The monomer–dimer gas on the stacked triangular lattice with two types of bond

The infinite stacked triangular lattice has a site at each integer (r₁,r₂,r₃). Sites that differ by (1,0,0), (0,1,0) or (1,−1,0) share a bond of type 1, and those that differ by (0,0,1) share a bond of type 2. Dimers cover bonds, no two sharing a site, with activity z on type 1 and 2z on type 2, where z = 1/4. Bound the pressure p = lim (ln Z)/N per site.

Bounds are rounded outwards (lower ones down, upper ones up). Gaps and percentages come from the printed numbers.

By Heilmann–Lieb the matching polynomial's roots are real, with squares x ≤ 4×9 = 36, as a path continues along bonds of total weight at most 9. So p is the mean of g(x) = ½ ln(1 + (1/4)x), whose derivatives alternate in sign. By Godsil, ⟨xᵏ⟩ counts closed walks of length 2k on the tree of self-avoiding paths, each outward step weighted by its activity over z.

From any site, the paths of 1, 2, … steps weigh 10, 86, 730, 6074, 50170, and the closed walks of 2, 4, … steps 10, 10² + 6×9 + 2×2×8 = 186, 10³ + 2×10×86 + 6×9² + 2×2×8² + 730 = 4192, then 103930 and 2728020.
With two rings of 3 bonds per cell, of total weight 2, the mean first departs from that on the tree of all non-reversing paths at k = 3: 4204 − 6×2 = 4192.

For k = 0, 1, …, the moments mₖ = ⟨xᵏ⟩ begin 1, 10, 186, 4192, 103930, 2728020, 74377344, 2083437912. The means of (36 − x)xᵏ begin 26, 174, 2504, 46982, 1013460, 23831376.

A Gauss, Radau or Lobatto rule replaces the spectrum by a few weighted nodes with the same moments up to order K, fixing none, one or both ends of x's range as nodes. The others are the roots of a polynomial that is orthogonal under the weight which vanishes at those ends. The rule integrates a Hermite interpolant of g, whose remainder has one sign, so rules with a node at 0 give lower bounds and the others upper bounds.
K = 1: Lobatto gives (13/18) g(0) + (5/18) g(36), so p ≥ 0.319.
   Gauss gives g(10), so p ≤ 0.627.
K = 2: Radau gives (43/93) g(0) + (50/93) g(93/5), so p ≥ 0.465.
   Radau gives (338/381) g(87/13) + (43/381) g(36) ≈ 0.43613 + 0.12994, so p ≤ 0.567.
K = 3: Lobatto gives 0.3864 g(0) + 0.5595 g(1252/87) + 0.05411 g(36) ≈ 0 + 0.427 + 0.062, so p ≥ 0.489.
   Gauss, from the roots of 43x² − 1166x + 3662, gives 0.6791 g(3.625) + 0.3209 g(23.49) ≈ 0.2191 + 0.3093, so p ≤ 0.529.
K = 4: Radau, from the roots of 1831x² − 64897x + 439529, gives 0.29833 g(0) + 0.49234 g(9.119) + 0.20933 g(26.32) ≈ 0 + 0.292 + 0.212, so p ≥ 0.504.
   Radau, from the roots of 8707x² − 196459x + 476213, gives 0.6018 g(2.762) + 0.3702 g(19.80) + 0.02797 g(36) ≈ 0.1580 + 0.3301 + 0.0322, so p ≤ 0.521.
K = 5: Lobatto, from the roots of 476213x² − 14674778x + 82598879, gives 0.2645 g(0) + 0.46285 g(7.4109) + 0.25759 g(23.405) + 0.01503 g(36) ≈ 0 + 0.24260 + 0.24786 + 0.01730, so p ≥ 0.5077.
   Gauss, from the roots of 131125x³ − 5736792x² + 61013229x − 92764978, gives 0.49265 g(1.8184) + 0.36151 g(13.858) + 0.14584 g(28.074) ≈ 0.09231 + 0.27044 + 0.15180, so p ≤ 0.5146.

Gaps are relative to the last row's midpoint, p ≈ 0.512.
K | p ≥ | p ≤ | gap/p
6 | 0.5102 | 0.5132 | 0.59%
7 | 0.5108 | 0.5122 | 0.27%
8 | 0.51129 | 0.51189 | 0.12%
9 | 0.51140 | 0.51168 | 0.055%
These rules and 9 exact moments took 1 s. The Mayer series begins 5/4 − 93/32 + 131/12 − 51965/1024 ≈ −41.49, with growing terms. At K = 8, knowing only x ≤ 72 gives p ≤ 0.51203, and having no ceiling p ≤ 0.51214, which multiply the gap by 1.2 and 1.4.

The covered share of the sites is ρ = ⟨zx/(1 + zx)⟩. Its derivatives in x alternate too, and the rules without the top node are Padé approximants. These are the first few.
ρ ≤ 10z/(1 + 10z) ≤ 0.7143
ρ ≥ 50z/(5 + 93z) ≥ 0.4424
ρ ≤ (430z + 3662z²)/(43 + 1166z + 3662z²) ≤ 0.5971
ρ ≥ (18310z + 308404z²)/(1831 + 64897z + 439529z²) ≥ 0.5239
ρ ≤ (1311250z + 32978670z² + 92764978z³)/(131125 + 5736792z + 61013229z² + 92764978z³) ≤ 0.5622
K = 9 gives 0.5486 ≤ ρ ≤ 0.5505. The Bethe approximation, which ignores rings, gives p ≈ 0.51175, and that lies 0.014% of p above the upper bound.